Building the Kantorovich potential of four electrons on 11 sites of a triangular lattice

A finite lattice model has four electrons, at most one per site. Along two unit vectors at 60°, the sites are A (1,0), B (1,1), C (2,1), D (3,1), E (4,1), F (0,2), G (2,2), H (3,2), J (4,2), K (5,2), L (3,3):

  A
   B C D E
  F   G H J K
         L

The Coulomb pair energy 60/r is rounded to w = 60, 35, 30, 23, 20, 17, 17, 15, 14, 13, 12, 11 at squared distances r² = 1, 3, 4, 7, 9, 12, 13, 16, 19, 21, 25, 28. The mean occupations are ρ = A 0.25, B 0.4, C 0.15, D 0.5, E 0.45, F 0.45, G 0.35, H 0.25, J 0.45, K 0.35, L 0.4. A plan is a mixture of configurations (lists of occupied sites) with these means, and V is the least mean repulsion of any plan. No quantum state with these occupations has less.

The pair energies are
   B  C  D  E  F  G  H  J  K  L
A 60 35 23 17 35 23 17 14 11 14
B    60 30 20 60 35 23 17 13 17
C       60 30 35 60 35 23 17 23
D          60 23 60 60 35 23 30
E             17 35 60 60 35 35
F                30 20 15 12 17
G                   60 30 20 35
H                      60 30 60
J                         60 60
K                            35

Given any potential u on the sites, call a configuration's repulsion minus its sum of u its net energy. If c is the lowest of the 330 net energies, averaging gives V ≥ c + Σ u_i ρ_i. Start from the Hartree potential Σ_{j≠i} w_ij ρ_j, rounded: u = A 92, B 112, C 147, D 136, E 135, F 90, G 138, H 167, J 136, K 99, L 119. The lowest is ACHK, with c = 145 − 92 − 147 − 167 − 99 = −360, so V ≥ −360 + 492.6 = 132.6.

If every lowest configuration has at most k electrons in a set S, but ρ(S) > k, raising u on S by δ gains δ(ρ(S) − k), until a fuller configuration ties. Each step scans many sets for an S with a large gain. It lists the configurations that are lowest, then one that ties with them soonest and its present net energy. A site written twice counts double, and is raised by 2δ.
1. S = ABDEFJKL has ρ = 3.25 but gets 2 from ACHK. ACEL has 3 there, at 154 − 92 − 147 − 135 − 119 = −339, so δ = 21. Now u = (113, 133, 147, 157, 156, 111, 138, 167, 157, 120, 140), c = −402, V ≥ 158.85.
2. S = EFGJK has ρ = 2.05 but gets 1 from ACEL, ACHK, BDKL. CEFL has 2 there, at 157 − 147 − 156 − 111 − 140 = −397, so δ = 5. Now u = (113, 133, 147, 157, 161, 116, 143, 167, 162, 125, 140), c = −407, V ≥ 164.1.
3. S = ABDEFGHJL has ρ = 3.5 but gets at most 3 from ACEL, ACHK, BDKL, CEFL. ADFJ has 4 there, at 145 − 113 − 157 − 116 − 162 = −403, so δ = 4. Now u = (117, 137, 147, 161, 165, 120, 147, 171, 166, 125, 144), c = −419, V ≥ 166.1.
4. S = DEFGHJKL has ρ = 3.2 but gets at most 3 from ACEL, ADFJ, BDJL, BDKL, CEFL. DFJL has 4 there, at 180 − 161 − 120 − 166 − 144 = −411, so δ = 8. Now u = (117, 137, 147, 169, 173, 128, 155, 179, 174, 133, 152), c = −443, V ≥ 167.7.
5. S = ACGHK has ρ = 1.35 but gets at most 1 from ADFJ, BDJL, BDKL, CEFL, DFJL, EFGJ. BEHK has 2 there, at 181 − 137 − 173 − 179 − 133 = −441, so δ = 2. Now u = (119, 137, 149, 169, 173, 128, 157, 181, 174, 135, 152), c = −445, V ≥ 168.4.
6. S = ABFGHL has ρ = 2.1 but gets 2 from ADFJ, BDKL, BEHK, CEFL, DFHK, EFGJ. AEGL has 3 there, at 159 − 119 − 173 − 157 − 152 = −442, so δ = 3. Now u = (122, 140, 149, 169, 173, 131, 160, 184, 174, 135, 155), c = −451, V ≥ 168.7.
7. S = HJL has ρ = 1.1 but gets 1 from ADFJ, AEGL, BDKL, BEGL, BEHK, CEFL, DFHK, EFGJ. AFHJ has 2 there, at 161 − 122 − 131 − 184 − 174 = −450, so δ = 1. Now u = (122, 140, 149, 169, 173, 131, 160, 185, 175, 135, 156), c = −452, V ≥ 168.8.
8. S = DEHJL has ρ = 2.05 but gets 2 from ADFJ, AEGL, AFHJ, BDKL, BEGL, BEHK, CEFL, CFHJ, DFHK, EFGJ. BDJL has 3 there, at 189 − 140 − 169 − 175 − 156 = −451, so δ = 1. Now u = (122, 140, 149, 170, 174, 131, 160, 186, 176, 135, 157), c = −454, V ≥ 168.85.
9. S = ABCCDDEGGHJK has ρ = 4.15 but gets at most 4 from ADFJ, AEGL, AFHJ, BDJL, BDKL, BEGL, BEHK, CEFL, CFHJ, DFHK, DFJL, EFGJ. AEGJ has 5 there, at 179 − 122 − 174 − 160 − 176 = −453, so δ = 1. Now u = (123, 141, 151, 172, 175, 131, 162, 187, 177, 136, 157), c = −458, V ≥ 169.
10. S = CDE has ρ = 1.1 but gets 1 from ADFJ, AEGJ, AEGL, BDJL, BDKL, BEGJ, BEGL, BEHK, CFHJ, DFHK, EFGJ. CEFL has 2 there, at 157 − 151 − 175 − 131 − 157 = −457, so δ = 1. Now u = (123, 141, 152, 173, 176, 131, 162, 187, 177, 136, 157), c = −459, V ≥ 169.1.

The lowest configurations can now be mixed into ρ, and such a plan attains the bound:
probability | configuration | repulsion | sum of u
0.2 | DFHK | 23 + 60 + 23 + 20 + 12 + 30 = 168 | 627
0.15 | AEGJ | 17 + 23 + 14 + 35 + 60 + 30 = 179 | 638
0.15 | BDKL | 30 + 13 + 17 + 23 + 30 + 35 = 148 | 607
0.1 | ADFJ | 23 + 35 + 14 + 23 + 35 + 15 = 145 | 604
0.1 | BEGJ | 20 + 35 + 17 + 35 + 60 + 30 = 197 | 656
0.1 | BEGL | 20 + 35 + 17 + 35 + 35 + 35 = 177 | 636
0.1 | CEFL | 30 + 35 + 23 + 17 + 35 + 17 = 157 | 616
0.05 | BDJL | 30 + 17 + 17 + 35 + 30 + 60 = 189 | 648
0.05 | CFHJ | 35 + 35 + 23 + 20 + 15 + 60 = 188 | 647
Hence V = 0.2·168 + 0.15·179 + 0.15·148 + 0.1·145 + 0.1·197 + 0.1·177 + 0.1·157 + 0.05·189 + 0.05·188 = 169.1, which is 76.98 below the mean field, Σ_{i<j} w_ij ρ_i ρ_j = 246.08. Relative to that 76.98, the gap was 47% initially, 6.5% after step 2, 0.91% after step 5, 0.32% after step 8 and 0.13% after step 9.

Other starting points would have given:
trial potential | u, rounded | lowest | V ≥ | gap
zero | 0, 0, 0, 0, 0, 0, 0, 0, 0, 0, 0 | AFKL | 124 | 59%
the Fermi–Amaldi potential, 3/4 of Σ_{j≠i} w_ij ρ_j | 69, 84, 110, 102, 101, 68, 103, 125, 102, 74, 89 | ACHK | 136.1 | 43%
the potential of ρ less the one unit of charge nearest the site (its own first) | 56, 76, 96, 106, 102, 61, 99, 122, 103, 65, 83 | CFHK | 157.6 | 15%